Diffusion coefficient of a generalized exclusion process with up to 2 particles a site

Each site of an infinite chain holds 0 to 2 particles. Strings of adjacent sites change at these rates:
10 ⇌ 01: 1 both ways
11 ⇌ 02: 2 both ways
20 ⇌ 11: 2 both ways
21 ⇌ 12: 2 both ways
In equilibrium the sites are independent, and 0, 1, 2 have probabilities 1/7, 2/7, 4/7. Particles are conserved, so there is no gap: if nothing else is conserved, hydrodynamics predicts that a wave of small wave number k relaxes at the rate Dk². Bound the Green–Kubo coefficient D.

Bounds are rounded outwards (lower ones down, upper ones up). Percentages come from the printed bounds, and the one after “at least” is rounded down.

The density is 10/7, and the particle number's variance per site is χ = 26/49. By the Varadhan–Spohn formula, Dχ is the infimum of ΣPc(d + δG)². The sum is over the forward moves, of probability P, rate c and particle displacement d, and δG is the change in any weighted count G of local patterns. G = 0 gives Dχ ≤ (2/49) + (4/49)(2) + (4/49)(2) + (8/49)(2) = 34/49, so D ≤ 17/13.

Upper bounds. Let N count a pattern, with * for any site. Scaling one count optimally removes b²/A, where b = ΣPc·d·δG and A = ΣPc·δG². For G = N(12) − N(21), the flux Pc splits by (d, δG) as (1, −1): 288/2401, (1, 0): 1026/2401, (1, 1): 304/2401, (1, 2): 48/2401. The distinct gains from a pattern of up to 3 sites that contains no 0, alone or less its mirror image:
G | b | A | D ≤
N(12) | 8/343 | 856/2401 | 1.305
N(112) | 16/2401 | 0.3385 | 1.308
N(122) | 32/2401 | 0.2364 | 1.307
N(12) − N(21) | 16/343 | 16/49 | 1.296
N(112) − N(211) | 32/2401 | 0.1580 | 1.306
N(122) − N(221) | 64/2401 | 0.2551 | 1.303
Together, N(12) − N(21) and N(122) − N(221) have A = [[5488,2240], [2240,4288]]/16807 and b = (16/343, 64/2401). The weights −A⁻¹b = (−47/369, −14/369) remove b·A⁻¹b, and give D ≤ 1.295.

Lower bounds. Take other reversible rates a, of either sign, on the same moves, such that forward minus backward rates in a window equal h(window less its last site) − h(window less its first). Then ΣPa·δG = 0 for every G, and Cauchy–Schwarz gives Dχ ≥ (ΣPad)²/Σ(Pa²/c).
With each rule padded to 2 sites, take a = 1 for 10→01, 4 for 11→02, 4 for 20→11, 3 for 21→12. Then h = [1] + 4[2], where brackets test a pattern. So Dχ ≥ (58/49)²/(102/49), and D ≥ 841/663.
With each rule padded to 4 sites, take a = 3 for 0100→0010, 4 for 0101→0011, 3 for 0102→0012, 4 for 1100→1010, 5 for 1101→1011, 4 for 1102→1012, 3 for 2100→2010, 4 for 2101→2011, 3 for 2102→2012, 9 for 0110→0020, 9 for 0111→0021, 10 for 0112→0022, 9 for 1110→1020, 9 for 1111→1021, 10 for 1112→1022, 8 for 2110→2020, 8 for 2111→2021, 9 for 2112→2022, 9 for 0200→0110, 9 for 0201→0111, 8 for 0202→0112, 9 for 1200→1110, 9 for 1201→1111, 8 for 1202→1112, 10 for 2200→2110, 10 for 2201→2111, 9 for 2202→2112, 6 for 0210→0120, 7 for 0211→0121, 7 for 0212→0122, 7 for 1210→1120, 8 for 1211→1121, 8 for 1212→1122, 7 for 2210→2120, 8 for 2211→2121, 8 for 2212→2122. Then h = 3[*1*] + [*11] + 9[*2*] + [*22] − [1*1] + [11*] − 2[112] + 2[121] + [2*2] − 2[211] − 2[212] + [22*] − 2[222]. So Dχ ≥ (986/343)²/(12.07), and D ≥ 1.290.

Optimizing over all patterns, or all such rates, within a window:
sites | independent choices of a | D ≥ | D ≤ | seconds
2 | 2 | 1.269 | 1.2952 | <0.01
3 | 2 | 1.269 | 1.29440 | 0.01
4 | 8 | 1.2921 | 1.29429 | 0.1
5 | 16 | 1.2925 | 1.29427 | 1
6 | 54 | 1.29399 | – | 0.6

So 1.29399 ≤ D ≤ 1.29427, a width of 0.022% of the upper bound. The uncorrelated estimate G = 0 is too high by at least 1.0%. With the same rates at other densities (a on 5 sites, G on 4):
density | bound from G = 0 | D ≥ | D ≤
26/103 | 1.026 | 1.019 | 1.020
14/19 | 1.109 | 1.092 | 1.094
78/43 | 1.591 | 1.585 | 1.586
666/343 | 1.817 | 1.815 | 1.816